8 to 76 nucleons held together by a nuclear force without exchange

N identical fermions move in the three-dimensional continuum at zero total momentum, with H = Σpᵢ²/2m + Σv(rᵢⱼ) over all pairs and v(r) = −140 exp(−1.45r). Units are MeV and fm, with ħ²/m = 41.47. They have four spin–isospin states. Bound the bottom E of the spectrum when these hold 2 + 2 + 2 + 2, 10 + 10 + 10 + 10 or 19 + 19 + 19 + 19 particles.

Bounds are rounded outwards (lower ones down, upper ones up), with each boson energy in the summary rounded up. Gaps come from the printed numbers.

Pairs. At zero total momentum H is the sum over pairs of ap² + v with a = 82.94/N (Hall–Post), so an even pair is above that operator's lowest even level, and an odd pair above its lowest odd one (0 if there is none). Even pairs outnumber odd ones by at most Σ(column − row) over the Young diagram whose columns are the spin populations.
Stars. H is also half the sum, over each choice of a central particle, of the others moving independently around it in ap² + v with a = 41.47/(N − 1) (Lévy-Leblond). They must fill its levels by Pauli's rule. Let Fₙ be the sum of the lowest n states; labels such as 1p count the levels within a partial wave. A spin state with n particles then contributes [(N − n)Fₙ + nFₙ₋₁]/2.
Upper bounds come from determinants of oscillator orbitals, the lowest being exp(−r²/2s), filled in the order x, y, z, xx, xy, xz, yy, …. With Q quanta, their internal kinetic energy is 41.47(Q + (3/2)(N − 1))/2s, and their potential energy is a sum of Talmi integrals Iₖ, the means of v in the densities r²ᵏ exp(−r²/2s). As v is concave in r², any tangent α + λr² lies above it, and that solvable problem bounds E from the same side (envelope theory).

N = 2 + 2 + 2 + 2. At a ≈ 10.37 the even and odd levels are at least −20.67 and 0. The diagram gives 8, so at least 10 of the 28 pairs are odd, and E ≥ 18 × (−20.67) + 10 × 0 ≥ −372.1. At a ≈ 5.924 the lowest states are at or above −33.23 (1s) and −6.77 (1p ×3), so E ≥ 12 F₂ + 4 F₁ = 12 × (−40.00) + 4 × (−33.23) ≥ −613.0. The determinant has Q = 4 and ⟨H⟩ = 300.6575/s + (33/2)I₀ + 7I₁ + (9/2)I₂. At s = 0.619, I₀, I₁, … ≈ −29.4160, −16.3529, −10.1590, so ⟨H⟩ ≈ 485.7 − 645.5 and E ≤ −159.8.

N = 10 + 10 + 10 + 10. At a = 2.0735 the even and odd levels are at least −56.76 and −30.21. The diagram gives −120, so at least 450 of the 780 pairs are odd, and E ≥ 330 × (−56.76) + 450 × (−30.21) ≥ −32326. At a ≈ 1.063 the lowest states are at or above −70.28 (1s), −46.08 (1p ×3), −34.23 (2s) and −28.45 (1d ×5), so E ≥ 60 F₁₀ + 20 F₉ = 60 × (−385.00) + 20 × (−356.55) ≥ −30231. The determinant has Q = 60 and ⟨H⟩ = (982839/400)/s + (5835/32)I₀ + (2535/8)I₁ + (765/16)I₂ + (1155/8)I₃ + (2835/32)I₄. At s = 0.135, I₀, I₁, … ≈ −63.573, −48.054, −38.368, −31.620, −26.620, so ⟨H⟩ ≈ 18201 − 35577 and E ≤ −17376. The tangent at r = 0.876 has α ≈ −64.273 and λ ≈ 32.533, so E ≤ 780α + 118.5√(3317.6λ) ≤ −11202.

N = 19 + 19 + 19 + 19. At a ≈ 1.091 the even and odd levels are at least −69.78 and −45.47. The diagram gives −570, so at least 1710 of the 2850 pairs are odd, and E ≥ 1140 × (−69.78) + 1710 × (−45.47) ≥ −157303. At a ≈ 0.5529 the lowest states are at or above −81.97 (1s), −60.64 (1p ×3), −49.07 (2s), −44.30 (1d ×5), −36.25 (2p ×3) and −31.26 (1f ×7), so E ≥ 114 F₁₉ + 38 F₁₈ = 114 × (−830.77) + 38 × (−799.51) ≥ −125090. The determinant has Q = 168 and ⟨H⟩ = (2326467/400)/s + ⟨V⟩. At s = 0.0861, ⟨H⟩ ≈ 67551.3 − 146258.6 and E ≤ −78707. The tangent at r = 0.773 has α ≈ −71.218 and λ ≈ 42.806, so E ≤ 2850α + 280.5√(6303.44λ) ≤ −57266.

Summary. The first bound puts every pair in the even level. The gap is between the best lower bound and the upper one, relative to the size of the lower bound.
N | no Pauli rule | parity | stars | upper bound | gap
2 + 2 + 2 + 2 | −578.8 | −372.1 | −613.0 | −159.8 | 57% (parity)
10 + 10 + 10 + 10 | −44273 | −32326 | −30231 | −17376 | 43% (stars)
19 + 19 + 19 + 19 | −198873 | −157303 | −125090 | −78707 | 37% (stars)
Subtracting the energy of a Gaussian state of as many bosons proves that antisymmetry costs at least −372.1 + 538.7 = 166.6 for N = 8, −30231 + 43807 = 13576 for N = 40 and −125090 + 197651 = 72561 for N = 76.